Free energy of the face-cubic antiferromagnet on the bilayer kagome lattice

The infinite bilayer kagome lattice has sites A to F in each cell (x,y). The bonds are A–B, A–C, A–C(−1,0), A–E, A–E(0,−1), B–D, B–D(−1,0), B–F, B–F(0,−1), C–D, C–E, C–E(1,−1), D–F, D–F(1,−1), E–F and their translates, where a bare letter means cell 0. Each site has a unit vector along one of the axes X, Y, Z or their opposites x, y, z, and cᵢⱼ is the scalar product of two of them. The Boltzmann weight has a factor (2/5)^cᵢⱼ for each bond. Z sums these weights on a box of N sites with free boundaries. Bound p = lim (ln Z)/N, which is −βf per site.

Bounds are rounded outwards (lower ones down, upper ones up). Gaps and percentages come from the printed numbers.

The best product state found is uniform. Its mean log weight is zero, so its entropy gives p ≥ 1.7917 (Gibbs–Bogoliubov).

Order the sites by y, then x, then letter, and write the weight as a product of one factor W per site, which depends on that site and on a few earlier ones, its shield. Summing over the last site turns its W into a number R(shield), and so on backwards, so each site multiplies Z by between min R and max R. Moving a positive factor from some sites in one W to their translates in another leaves p unchanged, and can make R more even. Each site is numbered 0, and its shield 1, 2, … is the first k of its list, but always includes those before the semicolon, with which it interacts.
A: C(−1,0), E(0,−1); E(1,−1), D(−1,0), F(0,−1), F(1,−1)
B: A, D(−1,0), F(0,−1); F(1,−1), E(1,−1), F(−1,0)
C: A, E(1,−1); B, F(1,−1), E(2,−1), F(2,−1)
D: C, B, F(1,−1); F(2,−1), A, E(1,−1)
E: C, A; D, B, E(−1,0), F(−1,0)
F: E, D, B; F(−1,0), E(−1,0), F(2,−1)
Shield states are listed up to rotations and reflections of all the spins together.

With nothing moved, only the sites that interact with site 0 matter.
A: W = (2/5)^(c₀₁ + c₀₂), so R(XX) = 4/25 + 4 + 25/4 = 1041/100, R(XY) = 2×2/5 + 2 + 2×5/2 = 39/5, R(Xx) = 6.
B: W = (2/5)^(c₀₁ + c₀₂ + c₀₃), so R(XXX) = 0.06 + 4 + 15.63 = 19.69, R(XXY) = R(XYX) = R(XYY) = 0.16 + 0.40 + 2 + 6.25 + 2.50 = 11.31, R(XYZ) = 3×0.400 + 3×2.500 = 8.700, and otherwise R = 6.900.
C: W = (2/5)^(c₀₁ + c₀₂), so R(XX) = 4/25 + 4 + 25/4 = 1041/100, R(XY) = 2×2/5 + 2 + 2×5/2 = 39/5, R(Xx) = 6.
D: W = (2/5)^(c₀₁ + c₀₂ + c₀₃), so R(XXX) = 0.06 + 4 + 15.63 = 19.69, R(XXY) = R(XYX) = R(XYY) = 0.16 + 0.40 + 2 + 6.25 + 2.50 = 11.31, R(XYZ) = 3×0.400 + 3×2.500 = 8.700, and otherwise R = 6.900.
E: W = (2/5)^(c₀₁ + c₀₂), so R(XX) = 4/25 + 4 + 25/4 = 1041/100, R(XY) = 2×2/5 + 2 + 2×5/2 = 39/5, R(Xx) = 6.
F: W = (2/5)^(c₀₁ + c₀₂ + c₀₃), so R(XXX) = 0.06 + 4 + 15.63 = 19.69, R(XXY) = R(XYX) = R(XYY) = 0.16 + 0.40 + 2 + 6.25 + 2.50 = 11.31, R(XYZ) = 3×0.400 + 3×2.500 = 8.700, and otherwise R = 6.900.
Hence, rounding outwards, 6 × 6.900 × 6 × 6.900 × 6 × 6.900 ≤ e^(6p) ≤ 1041/100 × 19.69 × 1041/100 × 19.69 × 1041/100 × 19.69, and 1.861 ≤ p ≤ 2.662.

At k = 2, move factors from 1,2 of A to 0,2 of C; 2,3 of B to 0,3 of D; 1,2 of E to 0,1 of C and 2,3 of F to 0,2 of D.
A: W = (2/5)^(c₀₁ + c₀₂) · (3/4)^c₁₂, so R(XX) = 3/25 + 4×3/4 + 75/16 = 3123/400, R(XY) = 2×2/5 + 2 + 2×5/2 = 39/5, R(Xx) = 6×4/3 = 8.
B: W = (2/5)^(c₀₁ + c₀₂ + c₀₃) · (2/3)^c₂₃, so R(XXX) = 16/375 + 4×2/3 + 125/12 = 6563/500, R(XXY) = R(XYX) = 1131/100, R(XXx) = R(XYy) = R(XxX) = 207/20, R(XYY) = 377/50, R(XYZ) = 87/10, R(XYx) = R(XxY) = 69/10, R(Xxx) = 5/3 + 4×2/3 + 4/15 = 23/5.
C: W = (2/5)^(c₀₁ + c₀₂) · (4/3)^(c₀₁ + c₀₂), so R(XX) = 0.284 + 4 + 3.516 = 7.800, R(XY) = 2×0.5333 + 2 + 2×1.8750 ≈ 6.817, R(Xx) = 6 = 6.000.
D: W = (2/5)^(c₀₁ + c₀₂ + c₀₃) · (3/2)^(c₀₂ + c₀₃), so R(XXX) = 0.144 + 4 + 6.944 ≈ 11.09, R(XXY) = R(XYX) = 8.673, R(XXx) = R(XYy) = R(XxX) = 6.900, R(XYY) = 8.038, R(XYZ) = 7.433, R(XYx) = R(XxY) = 6.433, R(Xxx) = 1.111 + 4 + 0.900 = 6.011.
E: W = (2/5)^(c₀₁ + c₀₂) · (3/4)^c₁₂, so R(XX) = 3/25 + 4×3/4 + 75/16 = 3123/400, R(XY) = 2×2/5 + 2 + 2×5/2 = 39/5, R(Xx) = 6×4/3 = 8.
F: W = (2/5)^(c₀₁ + c₀₂ + c₀₃) · (2/3)^c₂₃, so R(XXX) = 16/375 + 4×2/3 + 125/12 = 6563/500, R(XXY) = R(XYX) = 1131/100, R(XXx) = R(XYy) = R(XxX) = 207/20, R(XYY) = 377/50, R(XYZ) = 87/10, R(XYx) = R(XxY) = 69/10, R(Xxx) = 5/3 + 4×2/3 + 4/15 = 23/5.
Hence, rounding outwards, 39/5 × 23/5 × 6.000 × 6.011 × 39/5 × 23/5 ≤ e^(6p) ≤ 8 × 6563/500 × 7.801 × 11.09 × 8 × 6563/500, and 1.790 ≤ p ≤ 2.295.

Next, arbitrary moved factors are optimized for each side separately, the lower one by a local search. The upper bound is then the Markov entropy decomposition, which replaces the entropy per site by that of a site given its shield. Gaps are relative to Δ = p − 1.7918, the gain over uniformly random states, which is 0.307 at the midpoint of the best bounds.
k | shield states | p ≥ | p ≤ | gap/Δ | time
2 | 42 | 1.950 | 2.224 | 89% | 0.2 s
3 | 66 | 1.968 | 2.183 | 70% | 0.2 s
4 | 288 | 2.030 | 2.150 | 39% | 0.5 s
5 | 1,416 | 2.076 | 2.119 | 14% | 2 s
6 | 7,488 | 2.092 | 2.106 | 4.6% | 41 s

The Bethe approximation, 2.1412, lies 11% of Δ above the best upper bound. At k = 4, the upper bound is 2.662 with nothing moved, no better with one-site factors, 2.152 with pairs and 2.150 with triples, as with all factors.

The local distribution that attains the k = 6 upper bound has, uncertified, ⟨cᵢⱼ⟩ = −0.259, against 0 in the product state. With the weight (2/5)^(cᵢⱼ) changed to w^(cᵢⱼ), the bounds on p are these.
w | product state ≥ | k = 4 ≥ | k = 4 ≤
1/6 | 2.401 | 2.626 | 2.906
1/4 | 2.030 | 2.306 | 2.528
1/3 | 1.825 | 2.125 | 2.287
2/5 | 1.791 | 2.030 | 2.150
1/2 | 1.791 | 1.934 | 2.005
3/5 | 1.791 | 1.872 | 1.911
3/4 | 1.791 | 1.819 | 1.831